²⁵Ne in the d5/2–s1/2–d3/2 shell model with a contact force

²⁵Ne is modelled as two protons and seven neutrons outside an inert ¹⁶O core, in the finite basis of the orbits 0d5/2, 1s1/2 and 0d3/2 at ε = 0, 0.9 and 5.1 MeV. They interact only through the contact force −C b³ δ(r₁ − r₂), for oscillator orbitals of length b, with C = 60 MeV. Bound the ground-state energy E, the lowest of 6,457 levels.

Bounds are rounded outwards (lower ones down, upper ones up). Gaps come from the printed numbers, and each set of other percentages is rounded to sum to 100%, counting any unlisted rest.

Diagonal elements of the interaction V, in MeV:
d5/2–d5/2, J = 0…5: −3.00, −1.63, −0.69, −0.91, −0.29, −1.43
d5/2–s1/2, J = 2, 3: −0.48, −1.19 (T = 0) and −0.71, 0 (T = 1)
d5/2–d3/2, J = 1…4: −3.60, −1.43, −0.74, −1.43 (T = 0) and 0, −0.34, 0, −1.14 (T = 1)
s1/2–s1/2, J = 0, 1: −2.44, −2.44
s1/2–d3/2, J = 1, 2: −1.19, −0.71 (T = 0) and 0, −0.48 (T = 1)
d3/2–d3/2, J = 0…3: −2.00, −1.20, −0.40, −1.20
Between J = 0 pairs in d5/2, s1/2, d3/2, V ≈ [−3.00, −1.03, −2.45; −1.03, −2.44, −0.84; −2.45, −0.84, −2.00].

Average over all determinants of protons (d5/2)², neutrons (d5/2)⁶ (s1/2)¹. Pair counts times means of the unrounded V, isospin 0 then 1, are 7·(−1.2857) + 21·(−0.6000) for d5/2–d5/2 and 1·(−0.8929) + 7·(−0.2976) for d5/2–s1/2. With Σε = 0.9, this centroid gives E ≤ −23.67.

H is the sum over 36 pairs of V + (ε₁ + ε₂)/8, whose lowest eigenvalues, with their (J, T), are at least −5.159 (0, 1), −5.123 (1, 0), −2.042 (3, 0) and −1.845 (2, 1). So E ≥ 36·(−5.159) ≥ −185.73. By Sasaki's bound one pair state holds at most (9 − 1)/2 = 4 pairs, so filling the multiplets gives E ≥ 12·(−5.159) + 12·(−5.123) + 12·(−2.042) ≥ −147.89.

Minimizing ⟨H⟩ over two-body density matrices that obey necessary conditions gives a lower bound. Coupled to good angular momentum, the matrix has 63 entries, with ⟨T²⟩ ≥ 35/4. D, Q and G require ⟨O†O⟩ ≥ 0 for O = aa, a†a† and a†a, and T1 and T2 require ⟨O†O + OO†⟩ ≥ 0 for a†a†a† and a†a†a, in blocks labelled by the rank and isospin of O. Where a row's optimum clearly violates a block not yet imposed, one is named. The last row gives up isospin averaging, to fix exactly Z = 2 valence protons.
conditions | blocks, largest size | E ≥ | gap | violated eigenvalue | time
D | 10, 5 | −185.70 | 2601% | G(1, 0): −3.1 | 30 ms
DQ | 20, 5 | −185.70 | 2601% | G(1, 0): −3.1 | 40 ms
DG | 22, 8 | −40.29 | 177% | T2(3/2, 1/2): −0.27 | 60 ms
DQG | 32, 8 | −40.29 | 177% | T2(3/2, 1/2): −0.27 | 80 ms
+T1 | 45, 22 | −38.76 | 152% | T2(3/2, 1/2): −0.13 | 0.2 s
+T2 | 60, 66 | −34.73 | 84% | – | 0.8 s
+sharp Z | 64, 130 | −32.03 | 39% | – | 17 s
From above, Hartree–Fock (0.1 s) gives −26.26 and diagonalization (6,457 states, 0.4 s) gives −29.67. So −32.03 ≤ E ≤ −29.67 MeV, with the lower bound from the +sharp Z row, whose own certificate isn't printed. Gaps to that upper bound are shares of 6.00 MeV, the trial state's gain below the centroid.

In the trial state, the DQG certificate's squares make up its gap of 10.62 MeV (G 66%, D 34%). Of its 12 G blocks, these matter most. Listed, from unrounded values, are the lowest eigenvalue at the DQ optimum, the MeV lost if the block is dropped, its squares' value in the trial state, and the main transitions in its leading square.
block | eigenvalue | loss | value | transitions
(1, 0) | −3.06 | 19 | 0.90 | 48% d3/2→d5/2, 37% d3/2→d3/2, 8% s1/2→s1/2
(3, 0) | −3.06 | 7.8 | 0.73 | 52% d3/2→d5/2, 32% d3/2→d3/2, 13% d5/2→d5/2
(2, 0) | −2.85 | 3.8 | 1.37 | 58% d3/2→s1/2, 20% s1/2→d5/2, 14% d5/2→s1/2
(1, 1) | −0.73 | 2.3 | 3.31 | 48% d3/2→d5/2, 18% d5/2→d5/2, 16% s1/2→s1/2
(2, 1) | −0.68 | 0.35 | 0.63 | 35% d3/2→s1/2, 19% d3/2→d5/2, 17% s1/2→d5/2
(0, 1) | 1.03 | 0.0063 | 0.10 | 64% s1/2→s1/2, 23% d3/2→d3/2, 13% d5/2→d5/2

The orbits' occupations (uncertified), and the number of pairs in the fullest J = 0 isotriplet, with I the total spin:
optimum | d5/2 | s1/2 | d3/2 | pairs | ⟨I²⟩
DQ | 5.24 | 1.51 | 2.25 | 36.00 | −387.8
DQG | 5.94 | 1.98 | 1.08 | 1.73 | 0.1
+T1 | 5.73 | 1.88 | 1.39 | 1.99 | 0.0
+T2 | 6.52 | 1.71 | 0.77 | 2.10 | 1.4
Hartree–Fock | 5.21 | 3.74 | 0.05 | 2.62 | 10.3
diagonalization | 7.30 | 1.22 | 0.48 | 2.13 | 0.8

The lowest level of each of these spins, with the same H, has these two lower bounds and upper bound:
I | DQG | +T2, proton number fixed exactly | E ≤
1/2 | −40.26 | −31.96 | −29.67
3/2 | −40.03 | −31.65 | −27.69
5/2 | −39.59 | −31.12 | −29.25
7/2 | −38.95 | −30.31 | −26.77
9/2 | −38.10 | −29.19 | −26.51
11/2 | −37.06 | −27.72 | −24.83
13/2 | −35.79 | −25.92 | −23.56
These figures can't order I = 3/2, 5/2 or 7/2 against I = 1/2. Above the I = 1/2 level, I = 9/2 lies at 0.48 to 5.45, I = 11/2 lies at 1.95 to 7.13 and I = 13/2 lies at 3.75 to 8.40 MeV.